Lehmann's bounds on four ¹Σ⁺ levels of BeH₆⁸⁺ (line, R = 1.5 bohr)

Two electrons move in the continuum around fixed nuclei: H(1), H(2), Be, H(3), H(4), H(5) and H(6) lie on a line in that order, with spacing R, where R = 1.5. In atomic units Ĥ = h₁ + h₂ + 1/r₁₂, with h = −∇²/2 − 1/r_H(1) − 1/r_H(2) − 4/r_Be − 1/r_H(3) − 1/r_H(4) − 1/r_H(5) − 1/r_H(6). Energies omit the nuclear repulsion, 4·1/1.5 + 2·4/1.5 + 3·1/3 + 2·4/3 + 3·1/4.5 + 4/4.5 + 2·1/6 + 4/6 + 2·1/7.5 + 1/9 = 14.6. The point group is C∞v, of whose rotations about the z axis only multiples of 45° are used to sort the states. In the sector ¹Σ⁺ (totally symmetric), the levels are E₀ ≤ E₁ ≤ …, with each multiplet counted once. Enclose the lowest few together.

Energy bounds are rounded outwards (lower ones and ρ down, upper ones up), and certified gaps are rounded up. Heights above E₀ and their percentages come from the printed bounds.

The states of h below −2.45 are counted by the eigenvalues above 1 of its Birman–Schwinger kernel. Expanding that in 2695 Sturmians, with a bound on the rest, shows that eigenvalue number 17 is at most 0.998, so there are only 16: 8×σ + 3×π + δ. Gaussian orbitals |i⟩ approximate those, and 5×σ + 2×π more allow for correlation. Bounds on their residuals prove h ≥ Σ eᵢ|i⟩⟨i| − 2.45(1 − P), where P projects on all 25. These are the main ones used below, with their radius about the centre of charge, their mean inverse distance from each kind of centre (which shows where they sit) and their e:

orbital | √⟨r²⟩ | ⟨1/r_H(1)⟩ | ⟨1/r_H(2)⟩ | ⟨1/r_Be⟩ | ⟨1/r_H(3)⟩ | ⟨1/r_H(4)⟩ | ⟨1/r_H(5)⟩ | ⟨1/r_H(6)⟩ | e
1σ | 1.13 | 0.33 | 0.67 | 4.01 | 0.67 | 0.33 | 0.22 | 0.17 | −10.419
2σ | 1.35 | 0.30 | 0.61 | 0.93 | 1.18 | 0.48 | 0.27 | 0.19 | −4.815
3σ | 2.15 | 0.45 | 1.09 | 0.97 | 0.59 | 0.33 | 0.21 | 0.16 | −4.505
4σ | 2.2 | 0.19 | 0.28 | 0.52 | 0.67 | 1.12 | 0.63 | 0.32 | −3.715
5σ | 2.8 | 0.63 | 0.76 | 0.65 | 0.49 | 0.33 | 0.29 | 0.19 | −3.316
6σ | 3.3 | 0.41 | 0.40 | 0.47 | 0.52 | 0.50 | 0.76 | 0.45 | −3.130
7σ | 3.3 | 0.46 | 0.46 | 0.44 | 0.51 | 0.43 | 0.45 | 0.38 | −2.812

Without repulsion a configuration has its bare energy, the sum of its e. A state with an electron outside P is only known to lie above −10.419 − 2.45 = −12.869, a ceiling on every bound from these orbitals. Bazley's projection restores part of the repulsion: by Cauchy–Schwarz, 1/r₁₂ is at least the operator that is (Q r₁₂ Q)⁻¹ on a set Q of configurations and 0 elsewhere, so that replacement lowers every level.

Alone in Q, a configuration is lifted by 1/⟨r₁₂⟩, which is less than its true ⟨1/r₁₂⟩, while the others stay at their bare energies. The lowest few are:

sector | configuration | bare | ⟨r₁₂⟩ | bare + 1/⟨r₁₂⟩ | ⟨1/r₁₂⟩
¹Σ⁺ | (1σ)² | −10.419 − 10.419 = −20.838 | 0.5456 | −19.01 | 2.51
¹Σ⁺ | 1σ 2σ | −10.419 − 4.815 = −15.234 | 1.360 | −14.50 | 0.958
¹Σ⁺ | 1σ 3σ | −10.419 − 4.505 = −14.924 | 1.501 | −14.26 | 0.920
¹Σ⁺ | 1σ 4σ | −10.419 − 3.715 = −14.134 | 2.833 | −13.78 | 0.506
¹Σ⁺ | 1σ 5σ | −10.419 − 3.316 = −13.735 | 2.199 | −13.28 | 0.632
¹Σ⁺ | 1σ 6σ | −10.419 − 3.130 = −13.549 | 3.370 | −13.25 | 0.479
¹Σ⁺ | 1σ 7σ | −10.419 − 2.812 = −13.231 | 3.154 | −12.91 | 0.438

That projection supplies a ρ ≤ Eₙ. Take the lowest n Ritz functions ψ of K correlated Gaussians, with upper bounds λ and residuals r = (Ĥ − λ)ψ. If their matrix of (Ĥ − x)(Ĥ − ρ) has k negative eigenvalues, then at least k levels lie between x and ρ, so Eₙ₋ₖ > x. That is Lehmann's bound. Even with half its kinetic energy, h is certified to stay above −24. So with T the electrons' kinetic energy and any s > 0, Ĥ + c ≥ (T + s)/2 for c = 48 + s/2. Dividing the product by Ĥ + c gives a weighted bound, in which (ρ + c)μ takes the place of ‖r‖² when x is near λ, for a certified μ ≥ 2⟨r|(T + s)⁻¹|r⟩. For comparison, "one by one" estimates the gap from applying that to single functions from the top down, each taking as its ρ the better of the result for the level above and Bazley's bound on it.

¹Σ⁺ has 13·14/2 (σ⊗σ) + 5·6/2 (π⊗π) + 1·2/2 (δ⊗δ) = 107 configurations. With Q made from the lowest orbitals:

orbitals | size of Q | E₀ ≥ | E₁ ≥ | E₂ ≥ | E₃ ≥ | E₄ ≥
1 | 1 | −19.006 | −15.234 | −14.924 | −14.134 | −13.735
2 | 3 | −19.001 | −14.924 | −14.495 | −14.134 | −13.735
3 | 6 | −18.962 | −14.499 | −14.220 | −14.134 | −13.735
5 | 7 | −18.957 | −14.498 | −14.218 | −14.134 | −13.735
7 | 16 | −18.935 | −14.480 | −14.209 | −13.739 | −13.549
11 | 31 | −18.931 | −14.466 | −14.190 | −13.725 | −13.235
16 | 43 | −18.923 | −14.457 | −14.189 | −13.720 | −13.225
20 | 66 | −18.855 | −14.445 | −14.167 | −13.713 | −13.209
25 | 107 | −18.722 | −14.418 | −14.130 | −13.693 | −13.185

Take n = 4, ρ = −13.185, s = 10 and c = 53. In brackets is each Ritz value's gap to its weighted lower bound, with both rounded outwards:

K | λ₀ | λ₁ | λ₂ | λ₃ | seconds
8 | −18.128 (31.458) | −14.033 (21.518) | −13.683 (16.027) | −13.239 (9.337) | 0.2
16 | −18.325 (10.474) | −14.275 (7.914) | −13.940 (5.759) | −13.473 (5.659) | 0.3
32 | −18.422 (0.340) | −14.336 (4.170) | −14.019 (2.612) | −13.599 (2.430) | 0.8
64 | −18.434 (0.054) | −14.360 (0.605) | −14.055 (0.650) | −13.631 (0.982) | 3.1
128 | −18.4365 (0.0074) | −14.364 (0.048) | −14.060 (0.083) | −13.639 (0.183) | 10
256 | −18.43694 (0.00047) | −14.3652 (0.0056) | −14.0615 (0.0099) | −13.640 (0.023) | 40

At K = 256, the certified gaps compare with the estimates from the matrix's diagonal alone:

level | ‖r‖²/(ρ − λ) | unweighted gap | μ(ρ + c)/(ρ − λ) | weighted gap | one by one
E₀ | 3.50/5.25194 ≈ 0.67 | 3.1 | 6.04×10⁻⁵·39.815/5.25194 ≈ 0.00046 | 0.00047 | 0.00058
E₁ | 3.35/1.1802 ≈ 2.8 | 4.8 | 0.000163·39.815/1.1802 ≈ 0.0055 | 0.0056 | 0.022
E₂ | 3.61/0.8765 ≈ 4.1 | 4.1 | 0.000217·39.815/0.8765 ≈ 0.0099 | 0.0099 | 0.021
E₃ | 3.58/0.455 ≈ 7.9 | 3.6 | 0.000248·39.815/0.455 ≈ 0.022 | 0.023 | 0.022

Unweighted, λ − ‖r‖²/(ρ − λ) is lower for the top function (about −21.54) than for the first (−19.11), and counting down from ρ gives the lowest bound to E₀.

level | leading configurations (uncertified) | best enclosure | height above E₀
E₀ | (1σ)² 98% | [−18.43741, −18.43694] | —
E₁ | 1σ 2σ 89%, 1σ 4σ 6% | [−14.3708, −14.3652] | [4.06614, 4.07221] (±0.075%)
E₂ | 1σ 3σ 87% | [−14.0714, −14.0615] | [4.36554, 4.37591] (±0.12%)
E₃ | 1σ 4σ 77%, 1σ 6σ 8% | [−13.663, −13.640] | [4.77394, 4.79741] (±0.25%)